Width of the third band of the optical superlattice 5 cos 4x + 15 cos 10x

An atom on the infinite line has H = −d²/dx² + V with V = 5 cos 4x + 15 cos 10x, of period π, in recoil units. Bound the width of band 3, counting the lowest as 1.

Bounds are rounded outwards (lower ones down, upper ones up). Percentages, and bounds on the width for this V, come from the printed numbers.

V is even, so by Floquet theory gap n lies between the levels aₙ and bₙ that grow out of cos nx and sin nx. Band 3 runs from max(a₂, b₂) to min(a₃, b₃), and bounding all four as below shows that these are a₂ and a₃. Subdividing the period proves V ≥ v = −19.1, against −20 from the amplitudes alone.

a₂ is the second level among 1, cos 2x, cos 4x, …, where
V × 1 = 5 cos 4x + 15 cos 10x
V cos 2x = 2.5 cos 2x + 2.5 cos 6x + 7.5 cos 8x + 7.5 cos 12x
V cos 4x = 2.5 + 7.5 cos 6x + 2.5 cos 8x + 7.5 cos 14x
V cos 6x = 2.5 cos 2x + 7.5 cos 4x + 2.5 cos 10x + 7.5 cos 16x
V cos 8x = 7.5 cos 2x + 2.5 cos 4x + 2.5 cos 12x + 7.5 cos 18x
Twice the mean of f(H − E)g, for f and g up to cos 8x, is the matrix

  [−2E, 0, 5, 0, 0]
  [0, 6.5 − E, 0, 2.5, 7.5]
  [5, 0, 16 − E, 7.5, 2.5]
  [0, 2.5, 7.5, 36 − E, 0]
  [0, 7.5, 2.5, 0, 64 − E]

At E = 5.27 its pivots in Gaussian elimination (exact in sign) are −10.5, 1.23, 13.1, 21.4 and −0.499. As two are negative, min–max gives a₂ < 5.27. On the omitted waves H − E ≥ q² + v − E, where q ≥ 10 is the wave number. So the Schur complement is at least the matrix minus Σ uuᵀ/(q² + v − E), with u each wave's column of couplings. For the lower bound take E = 4.83:

omitted | u | denominator
cos 10x | (15, 0, 0, 2.5, 0) | 100 − 19.1 − 4.83 = 76.07
cos 12x | (0, 7.5, 0, 0, 2.5) | 144 − 19.1 − 4.83 = 120.07
cos 14x | (0, 0, 7.5, 0, 0) | 196 − 19.1 − 4.83 = 172.07
cos 16x | (0, 0, 0, 7.5, 0) | 256 − 19.1 − 4.83 = 232.07
cos 18x | (0, 0, 0, 0, 7.5) | 324 − 19.1 − 4.83 = 300.07

The entries that change are
(1, 1): −9.66 − 225/76.07 ≈ −12.61780
(1, 4): 0 − 37.5/76.07 ≈ −0.49297
(2, 2): 1.67 − 56.25/120.07 ≈ 1.20152
(2, 5): 7.5 − 18.75/120.07 ≈ 7.34384
(3, 3): 11.17 − 56.25/172.07 ≈ 10.84310
(4, 4): 31.17 − 6.25/76.07 − 56.25/232.07 ≈ 30.84546
(5, 5): 59.17 − 6.25/120.07 − 56.25/300.07 ≈ 58.93049

The pivots become −12.6, 1.20, 12.8, 21.5 and 0.580. As only one is negative, a₂ ≥ 4.83.

a₃ is the second level among cos x, cos 3x, cos 5x, …, where
V cos x = 2.5 cos 3x + 2.5 cos 5x + 7.5 cos 9x + 7.5 cos 11x
V cos 3x = 2.5 cos x + 10 cos 7x + 7.5 cos 13x
V cos 5x = 2.5 cos x + 7.5 cos 5x + 2.5 cos 9x + 7.5 cos 15x
V cos 7x = 10 cos 3x + 2.5 cos 11x + 7.5 cos 17x
V cos 9x = 7.5 cos x + 2.5 cos 5x + 2.5 cos 13x + 7.5 cos 19x
Up to cos 9x the matrix is

  [1 − E, 2.5, 2.5, 0, 7.5]
  [2.5, 9 − E, 0, 10, 0]
  [2.5, 0, 32.5 − E, 0, 2.5]
  [0, 10, 0, 49 − E, 0]
  [7.5, 0, 2.5, 0, 81 − E]

At E = 7.44 its pivots are −6.44, 2.53, 25.7, 1.47 and −2.12. As two are negative, a₃ < 7.44. For the lower bound take E = 7.06:

omitted | u | denominator
cos 11x | (7.5, 0, 0, 2.5, 0) | 121 − 19.1 − 7.06 = 94.84
cos 13x | (0, 7.5, 0, 0, 2.5) | 169 − 19.1 − 7.06 = 142.84
cos 15x | (0, 0, 7.5, 0, 0) | 225 − 19.1 − 7.06 = 198.84
cos 17x | (0, 0, 0, 7.5, 0) | 289 − 19.1 − 7.06 = 262.84
cos 19x | (0, 0, 0, 0, 7.5) | 361 − 19.1 − 7.06 = 334.84

The entries that change are
(1, 1): −6.06 − 56.25/94.84 ≈ −6.6531
(1, 4): 0 − 18.75/94.84 ≈ −0.1977
(2, 2): 1.94 − 56.25/142.84 ≈ 1.5462
(2, 5): 0 − 18.75/142.84 ≈ −0.1313
(3, 3): 25.44 − 56.25/198.84 ≈ 25.1571
(4, 4): 41.94 − 6.25/94.84 − 56.25/262.84 ≈ 41.6601
(5, 5): 73.94 − 6.25/142.84 − 56.25/334.84 ≈ 73.7283

The pivots become −6.65, 2.49, 25.7, 1.46 and 5.78. As only one is negative, a₃ ≥ 7.06.

So 1.79 ≤ a₃ − a₂ ≤ 2.61. With other numbers of waves in each sector:

waves | a₂ | a₃ | uncertainty/width | time
2 | [−3.2, 6.6] | [5.0, 9.8] | 660% | 2 ms
3 | [3.8, 6.6] | [5.5, 9.7] | 316% | 3 ms
4 | [4.3, 6.3] | [7.03, 7.52] | 113% | 2 ms
5 | [4.83, 5.27] | [7.06, 7.44] | 37% | 3 ms
6 | [4.83, 5.27] | [7.07, 7.42] | 36% | 3 ms
7 | [4.8950, 4.9036] | [7.107, 7.121] | 1.0% | 3 ms
8 | [4.8952, 4.9018] | [7.107, 7.120] | 0.89% | 3 ms
9 | [4.8954, 4.8989] | [7.10865, 7.10903] | 0.18% | 2 ms
10 | [4.89565, 4.89596] | [7.10866, 7.10890] | 0.025% | 2 ms
11 | [4.89565, 4.89596] | [7.10866, 7.10888] | 0.024% | 2 ms
12 | [4.8956635, 4.8956665] | [7.1086770, 7.1086806] | 0.00030% | 3 ms

The width therefore lies in [2.2130105, 2.2130171], about 44% of the free value 9 − 4. Against a₃ ≈ 7.1087, the upper bound from five waves, 7.4381, is 0.3294 too high and the lower one, 7.0652, is 0.0435 too low. Using the smallest denominator throughout would leave it 0.2276 too low. Aronszajn's projection of V − v on the same waves leaves it 0.0337 too low.

A band's Wannier function is centred on x = 0 if its two edges have the same parity, and on π/2 otherwise (Kohn, Zak). Certified with up to 24 waves, and rounded outwards:

band | bottom | top | centre
1 | a₀ ≥ −1.920 | b₁ ≤ −1.231 | π/2
2 | a₁ ≥ −1.132 | b₂ ≤ −0.027 | π/2
3 | a₂ ≥ 4.895 | a₃ ≤ 7.109 | 0
4 | b₃ ≥ 8.676 | b₄ ≤ 13.181 | 0
5 | a₄ ≥ 14.003 | b₅ ≤ 17.582 | π/2

Changing one amplitude:

amplitude of cos 10x | width of band 3
−15 | [2.21, 2.22]
0 | [3.25, 3.26]
7.5 | [2.76, 2.77]
15 | [2.21, 2.22]
30 | [1.19, 1.20]
45 | [0.521, 0.522]